Ising chain of seven spins with a mode that stretches two bonds

With Pauli matrices X, Y, Z, and no cut-off on the quanta, whose energy is the unit,
H = h + a†a + gV(a + a†), g = 0.6,
h = X₁ + X₂ + X₃ + X₄ + X₅ + X₆ + X₇ + 0.25(Z₁Z₂ + Z₂Z₃ + Z₃Z₄ + Z₄Z₅ + Z₅Z₆ + Z₆Z₇),
V = Z₂Z₃ + Z₅Z₆.
Enclose the lowest energy E.

Bounds are rounded outwards (lower ones down, upper ones up). Gaps come from the printed numbers.

h has the lowest level −7.094. With |A|² = A†A, dropping |a + gV|² leaves h − 0.36V² ≥ −7.892, where
V² = 2 + 2Z₂Z₃Z₅Z₆.
The bound ignores the commutators
C = [h, V] = −2i(Y₂Z₃ + Z₂Y₃ + Y₅Z₆ + Z₅Y₆),
D = [V, C] = −4(X₂ + X₃ + X₅ + X₆),
C†C = 16 + 8(X₂X₃ + X₅X₆) + 8(Y₂Z₃Y₅Z₆ + Y₂Z₃Z₅Y₆ + Z₂Y₃Y₅Z₆ + Z₂Y₃Z₅Y₆).

Eigenstates have ⟨[H, Va]⟩ = ⟨(C − V)a − gV²⟩ = 0. Adding cg times this and its adjoint turns the square into |a + g(1 − c)V − gcC|², and leaves h − g²[(1 + c²)V² − c(1 − c)D + c²C†C]. Its lowest level, a lower bound on E for any c, is at least −7.656 at c = 0.05, −7.500 at 0.1, −7.426 at 0.15, −7.442 at 0.2 and −7.559 at 0.25 (near the best of eleven values tried, 0.1 s in all). For c = 0.15 the operator is
h − 0.3681V² + 0.0459D − 0.0081C†C = −0.8658 + X₁ + X₄ + X₇ + 0.8164(X₂ + X₃ + X₅ + X₆) + 0.25(Z₁Z₂ + Z₂Z₃ + Z₃Z₄ + Z₄Z₅ + Z₅Z₆ + Z₆Z₇) − 0.0648(X₂X₃ + X₅X₆) − 0.0648(Y₂Z₃Y₅Z₆ + Y₂Z₃Z₅Y₆ + Z₂Y₃Y₅Z₆ + Z₂Y₃Z₅Y₆) − 0.7362Z₂Z₃Z₅Z₆.

The adiabatic bound works with the coordinate q = (a + a†)/2 instead. The zero-point energy of an oscillator of frequency κ gives a†a ≥ (1 − κ²)q² − (1 − κ)/2, and what is left can be minimized at each q. The lowest level of h + 1.2qV is concave in q, so it lies above its chords, and its slope is at most 2.4 in size. At q = −1.4, −1.2, …, 1.4 it is at least −7.992, −7.726, −7.497, −7.311, −7.174, −7.09, −7.063, −7.094, −7.183, −7.325, −7.515, −7.747, −8.016, −8.315, −8.64. With κ = 0.45 the worst piece is −6.819 − 1.16q + 0.7975q² − 0.275, at q ≈ 0.727, so E ≥ −7.516. A finer and wider grid gives −7.512 at κ = 0.45, and a coherent state at q = 0.45 gives E ≤ −7.165.

Ritz gives −7.257 with 1 quantum, −7.297 with 2, −7.31316 with 4 and −7.3139227 with 8. From below, E ≥ x if every 128×128 pivot Fₙ = h + n − x − (n + 1)g²VFₙ₊₁⁻¹V is positive, where a completed square shows Fₙ ≥ n/2 for large n. With that and Ritz at 19 quanta, E is in [−7.3139232, −7.3139231] (0.9 s). Relative to the shift from h's level (≈ 0.220) the gaps are 263% (square), 51% (commutator) and 90% (adiabatic).

uncertified means | h | V² | D | C†C
lowest level at c = 0 | −7.03 | 2.40 | 15.38 | 26.34
at c = 0.15 | −7.03 | 2.37 | 15.22 | 27.55
Ritz state, with ⟨a†a⟩ ≈ 0.19 | −6.89 | 2.31 | 14.60 | 31.52

As g varies, with the lower bounds on the left:
g | square | commutator (c) | adiabatic (κ) | E | coherent state
0.15 | −7.140 | −7.112 (0.15) | −7.144 (0.94) | [−7.105, −7.104] | −7.095
0.3 | −7.282 | −7.168 (0.15) | −7.222 (0.82) | [−7.138, −7.137] | −7.100
0.45 | −7.527 | −7.267 (0.15) | −7.336 (0.65) | [−7.201, −7.200] | −7.115
0.6 | −7.892 | −7.426 (0.15) | −7.512 (0.45) | [−7.314, −7.313] | −7.165
0.9 | −9.066 | −8.198 (0.15) | −8.442 (0.1) | [−8.054, −8.053] | −7.968
1.2 | −10.977 | −10.207 (0.1) | −10.520 (0.05) | [−10.059, −10.058] | −10.030